Ground-state energy in 6 dimensions of jellium with the logarithmic repulsion −ln r

Identical classical particles lie in 6 dimensions at mean density 1, with the pair energy v(r) = −ln r. A uniform neutralizing background removes the k = 0 Fourier component. Bound e₀, the infimum of the energy per particle e over all periodic configurations, with any cell and any number of particles in it.

Bounds are rounded outwards (lower ones down, upper ones up). Gaps come from the printed bounds, and shares of the slack are rounded so that they add up.

The potential is a mixture of Gaussians, v = ∫ exp(−τr²) dμ with dμ = dτ/(2τ), up to a constant. Each is positive and has a positive transform, so it contributes at least the larger of 0 and [(π/τ)³ − 1]/2, before the background is subtracted. So split v at τ = π into the narrow part s = ½E₁(πr²) and the wide part w, with ŵ(k) = ∫₀^π (π/τ)³ exp(−π²k²/τ) dμ. Poisson summation gives
e = b + ½ Σ n s(r) + ½ Σ m ŵ(k),
where n is the mean number of partners at distance r, m ≥ 0 is the Bragg intensity at |k| > 0 (1 for each reciprocal vector of a lattice), and transforms use exp(−2πik·x). Both sums are nonnegative, as in Onsager's argument, so e₀ ≥ b = [−ŝ(0) − w(0)]/2 ≈ (−0.166667 − 0.860973)/2, which rounds down to −0.513820.

The lowest six of 8 crystals, with both sums taken over all shells and their tails bounded:
crystal | first two r (n) | ½ Σ n s | first two k (m) | ½ Σ m ŵ | e, at most
E₆* | 1.265 (54), 1.55 (72) | 0.016112 | 1.29 (72), 1.825 (270) | 0.026979 | −0.47072
E₆ | 1.29 (72), 1.825 (270) | 0.015928 | 1.265 (54), 1.55 (72) | 0.027574 | −0.47031
D₆⁺ | 1.225 (32), 1.414 (60) | 0.0168820 | 1.225 (32), 1.414 (60) | 0.0293082 | −0.46762
D₆* | 1.122 (12), 1.375 (64) | 0.01877 | 1.26 (60), 1.782 (252) | 0.03078 | −0.46427
D₆ | 1.26 (60), 1.782 (252) | 0.017762 | 1.122 (12), 1.375 (64) | 0.034473 | −0.46158
A₆* | 1.089 (14), 1.406 (42) | 0.02291 | 1.203 (42), 1.701 (210) | 0.03864 | −0.45227

The sums can't both be small. For any radial Schwartz function g, Σ n g(r) − Σ m ĝ(k) = ĝ(0) − g(0), so g ≤ s and ĝ ≥ −ŵ give Cohn and Kumar's bound e₀ ≥ b + [ĝ(0) − g(0)]/2. One shell, the same in r and k, satisfies this identity for every cubic in x = πr² times e⁻ˣ if 2x² − 15x + 20 = 0 and n = m = eˣ/((2/3)x − 1). The larger root is x = 5.766, so r = 1.3547 and n = 112.2. A cubic can thus gain at most (112.2/2)(0.0002358 + 0.0003824), which rounds up to 0.0347. With x = πr² and y = πk², the transform takes x, x², x³ times e⁻ˣ to 3 − y, 12 − 8y + y², 60 − 60y + 15y² − y³ times e⁻ʸ. So
g = (−0.0689 − (6.6×10⁻⁵)x + 0.015x² − 0.00186x³) e⁻ˣ has
ĝ = (−0.000698 − 0.008334y − 0.0129y² + 0.00186y³) e⁻ʸ.
Interval arithmetic proves both inequalities for this pair, which gains 0.034101: e₀ ≥ −0.4798.

Optimized polynomials, verified in the same way. Gaps are relative to the unit coupling. The shells (uncertified) are the first with a weight over 0.001 in the relaxed optimum, the cheapest n, m ≥ 0 that obey Poisson's formula to that degree. No configuration need have them.
degree | r (n) | k (m) | lower bound | gap | seconds
3 | 1.355 (112) | 1.355 (112) | −0.47914 | 0.84% | 0.05
7 | 1.321 (89), 2 (670) | 1.321 (89), 2 (670) | −0.47501 | 0.43% | 0.08
11 | 1.316 (86.1), 1.957 (518) | 1.317 (86.1), 1.957 (518) | −0.47446 | 0.37% | 0.1
19 | 1.315 (85.3), 1.943 (470) | 1.315 (85.3), 1.943 (470) | −0.47431 | 0.36% | 0.1
31 | 1.315 (85.3), 1.942 (467) | 1.315 (85.3), 1.942 (467) | −0.47430 | 0.36% | 0.2
So −0.47430 ≤ e₀ ≤ −0.47072.

On the E₆* crystal, the slack n (s − g)/2 or m (ŵ + ĝ)/2 of the last g is shared as 19.4% at r = 1.265, 53.0% at r = 1.55, 1.6% at r = 2.001, 7.0% at k = 1.29, 13.3% at k = 1.825, 2.9% at k = 2.235 and 2.8% farther out.

With the g of degree 31, Σ n (s − g) is at most twice the gap of 0.00358 in any configuration at least as good as the best crystal here. For r ≤ 1.05, s − g ≥ 0.0024, so a particle averages at most 3.0 partners there, where an ideal gas has 6.9.